H in an anisotropic trap, m = 2, odd in z: a two-sided bound from Temple's inequality, and the terms that raise the lower bound

An electron moves at distance r from a charge 1 fixed at the origin, and at distance ρ from the z axis. A harmonic trap centred on the origin has frequency 0.1 along z and 0.4 across. E is the lowest level with angular momentum 2 about the z axis that is odd in z. In atomic units
  H = −∇²/2 + V, with V = −1/r + 2ρ²/25 + z²/200.
The task is to bound E from both sides, without a basis set. Proved bounds are rounded outwards at each step, starting from unrounded values. The window and the final percentages come from the printed energies, and a number after “at most” is rounded up.

The configurations are 0 ≤ ρ ≤ r, and V = −1/r + r²/200 + 3ρ²/40. The lowest state is unique and has no nodes beyond those that its symmetry forces, so it is χ times a function of r and ρ, where χ = (x + iy)²z. As ∇²χ = 0, ∇²(χf) = χΔf, where Δf = ∇²f + 2∇χ·∇f/χ. Then
  |∇r|² = 1, |∇ρ|² = 1, ∇r·∇ρ = ρ/r, Δr = 8/r, Δρ = 5/ρ.

Let E₁ be the next level among states of this form, or the start of their continuum if there is none. On these states (H − E)(H − E₁) ≥ 0, as no level lies between. For a trial state with mean ⟨H⟩ < E₁ and variance σ² = ⟨H²⟩ − ⟨H⟩², that gives
  ⟨H⟩ − σ²/(E₁ − ⟨H⟩) ≤ E ≤ ⟨H⟩ (Temple's inequality).
E₁ may be replaced by a proved lower bound that is still above ⟨H⟩, but not by a variational estimate, which is too high. So first bound E₁ from below.

Share the kinetic energy between K = −κ∇²/2 − 1/r and L = −η²∇²/2 + 2ρ²/25 + z²/200, with κ + η² = 1.
Take K first. This is hydrogen-like, with levels −1/(2κn²), and among all states with this symmetry there is one with n = 4 below those with n = 5. So its two lowest levels are at least K₀ = −1/(32κ) and K₁ = −1/(50κ).
Now take L. This is an oscillator with frequencies 0.4η across the axis and 0.1η along it. So its two lowest levels are at least L₀ = 1.35η and L₁ = 1.55η.
By Weyl's inequality, E₁ is at least K₁ + L₀ and at least K₀ + L₁. Scan η from 0 to 0.95 in steps of 0.05. Some of the results, including the best, are:
  η | K₁ + L₀ | K₀ + L₁
  0 | −0.020 | −0.032
  0.3 | 0.383 | 0.430
  0.6 | 0.778 | 0.881
  0.9 | 1.109 | 1.230
The best is η = 0.9, which proves E₁ ≥ 1.230.

Another way is to use 1/r ≤ 1/|z|, and leave out the trap along z. The motions along and across the axis then separate. Along it, an odd state vanishes at z = 0, so it obeys the radial equation of a hydrogen-like s state, whose two lowest levels are −1/2 and −1/8. Across it, there is an oscillator of frequency 0.4, whose two lowest levels with this angular momentum are 1.2 and 2. Exciting one or the other gives at least 1.075 or 1.500, which proves E₁ ≥ 1.075.

The better of these is E₁ ≥ 1.23. Now take ψ = χP exp(−S). For any function g,
  H(χg exp(−S)) = χ(Wg + ∇S·∇g − Δg/2) exp(−S), with W = V + ΔS/2 − |∇S|²/2.
The variance is the mean square of Hψ/ψ − ⟨H⟩, the deviation of the local energy. Each round shows how much of it lies in a few regions, but chooses its term by scanning a fixed list of 18 terms for P and 3 for S, with S limited to three terms in all. A constant in a denominator is tried at two values, and the better is used. Terms are ranked by the lower bound that they give, or by ⟨H⟩ if they give none. The best term, one of the next four, the one with the lowest ⟨H⟩ and a few drawn at random are shortlisted and optimized more thoroughly, and the best of them is kept. A large variational calculation, which is no part of the proof, is done first to set the regions and the constants, to measure gains and to judge when to stop.
The tables below are only computed. Those of the shortlists use unrounded values, and leave out near-ties with the best. For each state that is kept, P is optimized again after S is rounded, and ⟨H⟩ and σ² are enclosed by quadrature with rigorous error bounds.

Start with S = 1.3r and P = 1. The local energy is
  W = 4.2/r − 0.845 + 0.005r² + 0.075ρ²,
so its mean and variance follow from those of its terms, which are shown rounded:
  term | mean | covariances with the terms so far
  1/r | 0.32500 | 0.01509
  r² | 13.3136 | −0.865, 82.72
  ρ² | 8.8757 | −0.5769, 55.15, 47.27
Then ⟨H⟩ ≈ 1.25225 and σ² ≤ 0.176. As ⟨H⟩ is above 1.23, this gives no lower bound yet.

Round 1. Of four regions, which may overlap, those with the most variance are:
  region | probability | share of σ² | mean deviation there
  r < 2.5 | 21% | 32% | 0.28
  ρ < 1.5 | 9% | 30% | 0.37
  ρ > 4 | 13% | 40% | 0.56
With S = αr, some shortlisted terms for P have these values of ∇S·∇g − Δg/2:
  g = 1/(30 + r²): 9/(30 + r²)² − 2αr/(30 + r²)² − 4r²/(30 + r²)³
  g = 1/(10 + r): 4/(r(10 + r)²) − α/(10 + r)² − 1/(10 + r)³
  g = ρ²/(2 + r): −6/(2 + r) + 2αρ²/(r(2 + r)) + 6ρ²/(r(2 + r)²) − αρ²/(2 + r)² − ρ²/(2 + r)³
With all the parameters optimized again for each shortlisted term:
  term | its coefficient | ⟨H⟩ | σ² | lower bound
  1/(30 + r²) in P | −30 | 1.1955 | 0.0581 | −0.49
  r² in S | 0.17 | 1.1874 | 0.0398 | 0.252
  1/(10 + r) in P | −11 | 1.2048 | 0.0843 | −2.14
  ρ²/(2 + r) in P | −0.20 | 1.1731 | 0.101 | −0.60
  ρ² in S | 0.14 | 1.1065 | 0.00888 | 1.035
Keep ρ² in S. Rounded, S = 0.57r + 0.144ρ² and P = 1.
Then ⟨H⟩ ≈ 1.10642 and σ² ≤ 0.00888. Temple's correction is at most 0.00888/0.123 ≤ 0.0722, which proves 1.0342 ≤ E ≤ 1.1065.

Round 2. Of four regions, which may overlap, those with the most variance are:
  region | probability | share of σ² | mean deviation there
  r < 2.5 | 8% | 27% | 0.12
  r > 6 | 13% | 47% | 0.14
  ρ < 1.5 | 8% | 24% | 0.09
With S = αr + βρ², some shortlisted terms for P have these values of ∇S·∇g − Δg/2:
  g = ρ⁴: −16ρ² + 4αρ⁴/r + 8βρ⁴
  g = r²: −9 + 2αr + 4βρ²
  g = 1/(30 + r²): 9/(30 + r²)² − 2αr/(30 + r²)² − 4βρ²/(30 + r²)² − 4r²/(30 + r²)³
  g = ρ⁴/r: −16ρ²/r + 7ρ⁴/r³ + 3αρ⁴/r² + 8βρ⁴/r − 2βρ⁶/r³
With all the parameters optimized again for each shortlisted term:
  term | its coefficient | ⟨H⟩ | σ² | lower bound
  ρ⁴ in P | −0.00047 | 1.104252 | 0.00753 | 1.0443
  r² in P | 0.53 | 1.093241 | 5.82×10⁻⁴ | 1.08898
  r² − ρ² in S | 0.054 | 1.092790 | 1.27×10⁻⁴ | 1.09187
  1/(30 + r²) in P | −27 | 1.093229 | 6.15×10⁻⁴ | 1.08873
  ρ⁴/r in P | −0.0021 | 1.105908 | 0.00862 | 1.0365
Keep r² − ρ² in S. Rounded, S = 0.21r + 0.1855ρ² + 0.055(r² − ρ²) and P = 1.
Then ⟨H⟩ ≈ 1.0928136 and σ² ≤ 1.31×10⁻⁴. Temple's correction is at most 1.31×10⁻⁴/0.137 ≤ 9.57×10⁻⁴, which proves 1.091856 ≤ E ≤ 1.092814.

Round 3. Of four regions, which may overlap, those with the most variance are:
  region | probability | share of σ² | mean deviation there
  r < 2.5 | 8% | 13% | −0.005
  r > 6 | 4% | 33% | −0.018
  ρ < 1.5 | 8% | 19% | 0.009
With S = αr + βρ² + γ(r² − ρ²), some shortlisted terms for P have these values of ∇S·∇g − Δg/2:
  g = ρ²: −6 + 2αρ²/r + 4βρ²
  g = ρ⁴/r: −16ρ²/r + 7ρ⁴/r³ + 3αρ⁴/r² + 8βρ⁴/r − 2βρ⁶/r³ − 2γρ⁴/r + 2γρ⁶/r³
  g = rρ⁴: −16rρ² − 8ρ⁴/r + 5αρ⁴ + 8βrρ⁴ + 2βρ⁶/r + 2γrρ⁴ − 2γρ⁶/r
  g = ρ²/r: −6/r + 5ρ²/r³ + αρ²/r² + 4βρ²/r − 2βρ⁴/r³ − 2γρ²/r + 2γρ⁴/r³
With all the parameters optimized again for each shortlisted term:
  term | its coefficient | ⟨H⟩ | σ² | lower bound
  ρ² in P | 0.022 | 1.0927366 | 8.23×10⁻⁵ | 1.092137
  ρ²/(10 + r²) in P | 0.24 | 1.0926410 | 2.01×10⁻⁵ | 1.092495
  ρ⁴/r in P | −0.00062 | 1.0927810 | 1.11×10⁻⁴ | 1.091974
  rρ⁴ in P | −0.000019 | 1.0927327 | 8.43×10⁻⁵ | 1.092118
  ρ²/r in P | 0.038 | 1.0926543 | 3.03×10⁻⁵ | 1.092434
Keep ρ²/(10 + r²) in P. Rounded, S = 0.253r + 0.186ρ² + 0.047(r² − ρ²) and P = 1 + 0.25ρ²/(10 + r²).
Then ⟨H⟩ ≈ 1.0926399 and σ² ≤ 2.02×10⁻⁵. Temple's correction is at most 2.02×10⁻⁵/0.137 ≤ 1.48×10⁻⁴, which proves 1.092491 ≤ E ≤ 1.092640.

Round 4. Of four regions, which may overlap, those with the most variance are:
  region | probability | share of σ² | mean deviation there
  r > 6 | 5% | 31% | 0.001
  ρ < 1.5 | 7% | 15% | −0.0047
  ρ > 4 | 4% | 26% | within ±0.0005
With S = αr + βρ² + γ(r² − ρ²), some shortlisted terms for P have these values of ∇S·∇g − Δg/2:
  g = r²: −9 + 2αr + 4βρ² + 4γr² − 4γρ²
  g = ρ⁴/r³: −16ρ²/r³ + 18ρ⁴/r⁵ + αρ⁴/r⁴ + 8βρ⁴/r³ − 6βρ⁶/r⁵ − 6γρ⁴/r³ + 6γρ⁶/r⁵
With all the parameters optimized again for each shortlisted term:
  term | its coefficient | ⟨H⟩ | σ² | lower bound
  r² in P | 0.010 | 1.0926430 | 1.70×10⁻⁵ | 1.092519
  ρ⁴/(2 + r)² in P | 0.010 | 1.0926246 | 6.84×10⁻⁶ | 1.092575
  ρ⁴/r³ in P | 0.0087 | 1.0926317 | 1.28×10⁻⁵ | 1.092539
  ρ² in P | −0.011 | 1.0926320 | 1.17×10⁻⁵ | 1.092547
  ρ⁴/r in P | 0.00081 | 1.0926286 | 1.21×10⁻⁵ | 1.092541
  ρ²/(30 + r²) in P | 0.30 | 1.0926408 | 1.82×10⁻⁵ | 1.092509
Keep ρ⁴/(2 + r)² in P. Rounded, S = 0.26r + 0.1897ρ² + 0.0456(r² − ρ²) and P = 1 + 0.31ρ²/(10 + r²) + 0.01ρ⁴/(2 + r)².
Then ⟨H⟩ ≈ 1.09262458 and σ² ≤ 6.94×10⁻⁶. Temple's correction is at most 6.94×10⁻⁶/0.137 ≤ 5.07×10⁻⁵, which proves 1.0925738 ≤ E ≤ 1.0926246.

Round 5. Of four regions, which may overlap, those with the most variance are:
  region | probability | share of σ² | mean deviation there
  r < 2.5 | 8% | 18% | −0.0009
  r > 6 | 5% | 36% | 0.0010
  ρ > 4 | 4% | 40% | 0.0029
With S = αr + βρ² + γ(r² − ρ²), some shortlisted terms for P have these values of ∇S·∇g − Δg/2:
  g = ρ⁴: −16ρ² + 4αρ⁴/r + 8βρ⁴
With all the parameters optimized again for each shortlisted term:
  term | its coefficient | ⟨H⟩ | σ² | lower bound
  ρ⁴ in P | −0.00013 | 1.09262175 | 1.75×10⁻⁶ | 1.0926090
  ρ²/(2 + r) in P | 0.12 | 1.09262266 | 2.54×10⁻⁶ | 1.0926042
  ρ² in P | −0.016 | 1.09262118 | 8.73×10⁻⁷ | 1.0926148
  rρ⁴ in P | −0.000013 | 1.09262150 | 1.41×10⁻⁶ | 1.0926112
Keep ρ² in P. Rounded, S = 0.264r + 0.1715ρ² + 0.0451(r² − ρ²) and P = 1 + 0.275ρ²/(10 + r²) + 0.006ρ⁴/(2 + r)² − 0.0161ρ².
Then ⟨H⟩ ≈ 1.092621214 and σ² ≤ 8.89×10⁻⁷. Temple's correction is at most 8.89×10⁻⁷/0.137 ≤ 6.49×10⁻⁶, which proves 1.09261472 ≤ E ≤ 1.09262122.
Only five rounds were planned, so stop here.

The window is 6.5×10⁻⁶ wide. The large variational calculation gives E ≈ 1.09262076 and E₁ ≤ 1.355 (computed). So 93% of the window lies below E, and a better bound on E₁ could cut Temple's correction by at most 48%.